Extended Bose–Hubbard model on the face-centred cubic lattice at fixed chemical potential: moment bootstrap

Each site of the infinite face-centred cubic lattice holds any number of bosons, n = b†b. A site has 12 neighbours.
H = −Σ_⟨ij⟩ (b_i†b_j + h.c.) + (2/3) Σ_⟨ij⟩ n_i n_j + 8 Σ n_i(n_i − 1) − 5 Σ n_i.
Bound e, the lowest energy per site over all particle numbers.

Bounds and proved ranges are rounded outwards (lower ends down, upper ends up). Gaps come from the rounded bounds.

For a first lower bound, dropping (b_i − b_j)†(b_i − b_j) ≥ 0 and n_i n_j ≥ 0 from every bond leaves 8n(n − 1) − 17n on each site. For n = 0, 1, 2, … this convex function starts 0, −17, −18, −3, 28, so e ≥ −18.

Trial states give the upper bounds −7.61 from a mean-field product with ⟨n⟩ = 0.86 and |⟨b⟩| = 0.88; −7.65 from a product of clusters of 4 sites.

The bootstrap works with the moments of a large periodic lattice's ground state, which stays a ground state when averaged over the space group, complex conjugation and the global phase. Let 1 be a neighbour of site 0, and average over the choices. Then
e = −5⟨n⟩ + 8⟨b†²b²⟩ − 12⟨b₀†b₁⟩ + 4⟨n₀n₁⟩.
Minimizing this under constraints that the ground state obeys gives a lower bound. For any operators O, the matrix ⟨O†O′⟩ is positive (positivity), and ⟨[H, O]⟩ = 0 (stationarity). As no O can lower the energy, the matrix G(O, O′) = ½⟨O†[H, O′] + O′†[H, O]⟩ is positive too (stability). For example,
G(b, b) = 5⟨n⟩ − 16⟨b†²b²⟩ + 12⟨b₀†b₁⟩ − 8⟨n₀n₁⟩
G(b†, b†) = −5 + 35⟨n⟩ + 16⟨b†²b²⟩ − 12⟨b₀†b₁⟩ + 8⟨n₀n₁⟩
G(n, n) = 12⟨b₀†b₁⟩
G(b², b²) = −6⟨b†²b²⟩ − 32⟨b†³b³⟩ + 24⟨b₀†²b₀b₁⟩ − 16⟨b₀†²b₁†b₀²b₁⟩
G(b†b², b†b²) = −11⟨b†²b²⟩ − 43⟨b†³b³⟩ − 16⟨b†⁴b⁴⟩ + 24⟨b₀†²b₀b₁⟩ − 8⟨b₀†²b₁†b₀²b₁⟩ + 12⟨b₀†³b₀²b₁⟩ − 8⟨b₀†³b₁†b₀³b₁⟩
G(b†², b†²) = 12 + 248⟨n⟩ + 198⟨b†²b²⟩ + 32⟨b†³b³⟩ − 48⟨b₀†b₁⟩ + 64⟨n₀n₁⟩ − 24⟨b₀†²b₀b₁⟩ + 16⟨b₀†²b₁†b₀²b₁⟩
G(b, b†b²) = −11⟨b†²b²⟩ − 16⟨b†³b³⟩ + 12⟨b₀†²b₀b₁⟩ − 8⟨b₀†²b₁†b₀²b₁⟩

The first rung is positivity for the operators 1, b₀², b₀³, and b, b† and n on site 0 and its 12 neighbours. Later rungs add stationarity and stability, which grow with the moments in use, and these groups of operators with their adjoints (not counting any that the first rung has):
hops (24 operators): b_i†b_j, n_j on bonds at site 0
cubics (122 operators): b_i, n_i b_i, n_i b_j, b_i†b_j² on the hops' bonds
pairs (49 operators): b_i², b_i b_j there
quartics (73 operators): b_i†²b_i², b_i†²b_i b_j, n_i n_j there
integers: ⟨O†(n₀ − m)(n₀ − m − 1)O′⟩ is positive, for m = 0…3 and O of degree 2 or less
Each dual certificate is checked in interval arithmetic. Its residual is controlled by a priori bounds ⟨b†ᵏbᵏ⟩ ≤ 2.1, 2.2, 2.3, 3.0, … for k = 1, 2, …, which follow from G(bᵏ, bᵏ) ≥ 0.

Each row keeps the earlier constraints. Where there was a choice, the first column shows the gap that each candidate would leave, and the best was taken. Gaps to −7.65 are relative to the size of the best trial state's hopping energy, which is 9.25.
gap if added | added | moments | largest matrix | e ≥ | gap | seconds (other candidates excluded)
– | first rung | 11 | 14 | −13.03 | 58% | 0.03
– | stationarity and stability | 38 | 14 | −13.03 | 58% | 0.06
hops 11%, cubics 11%, pairs 58%, quartics 58%, integers 58% | cubics | 100 | 74 | −8.64 | 11% | 0.3
hops 6.1%, pairs 9.2%, quartics 7.0%, integers 11% | hops | 214 | 74 | −8.21 | 6.1% | 0.7
pairs 5.5%, quartics 4.8%, integers 5.2% | quartics | 1442 | 111 | −8.09 | 4.8% | 40
pairs 4.6%, integers 4.6% | pairs | 1444 | 111 | −8.08 | 4.6% | 51
– | integers | 1444 | 111 | −8.08 | 4.6% | 47
The last rung has 31 stationarity equations. Its gap is 7.2% without stability, 6.6% without hops, 5.1% without quartics, 5.0% without cubics and still 4.6% without any one of pairs, integers or stationarity.

Some optimal moments of the first and last rungs follow. They are uncertified, and quantities at an optimum use their unrounded values. Extremizing a moment on the last rung, with the energy held below the best trial state's, proves a range for it. A dash marks a first-rung moment that isn't in e, or a range that wasn't calculated.
moment | first rung | last rung | proved range
⟨n⟩ | 1.04 | 0.88 | 0.79 to 0.94
⟨b†²b²⟩ | 0.04 | 0.37 | 0.26 to 0.43
⟨b₀†b₁⟩ | 1.04 | 0.80 | 0.68 to 0.84
⟨n₀n₁⟩ | 1.085 | 0.736 | –
⟨b†³b³⟩ | – | 0.081 | –
At the last optimum, G(b, b†b²)² ≤ G(b, b) G(b†b², b†b²) reads 1.69² ≤ 2.20 × 3.08. The density is strictly between 0 and 1, which excludes a Mott insulator of integer filling. In all, −8.08 ≤ e ≤ −7.65. Fitted to the last rung's moments, the operator A ≈ b₀ + 0.68n₀b₀ − 0.11 Σ_j b_j + 0.0046n₀ Σ_j b_j − 0.018 Σ_j n_j b_j has ⟨A†A⟩ = 0.00036 before rounding, against 0.88 for its first term alone, so its square is a nearly tight constraint.

With stationarity, stability, cubics, hops and quartics added, at other chemical potentials:
coefficient of Σ n | e ≥ | trial state's e | ⟨n⟩
3 | −2.51 | −2.23 | 0.40 to 0.56
−1 | −4.93 | −4.55 | 0.60 to 0.75
−9 | −11.96 | −11.47 | 0.96 to 1.12
−13 | −16.54 | −16.00 | 1.14 to 1.29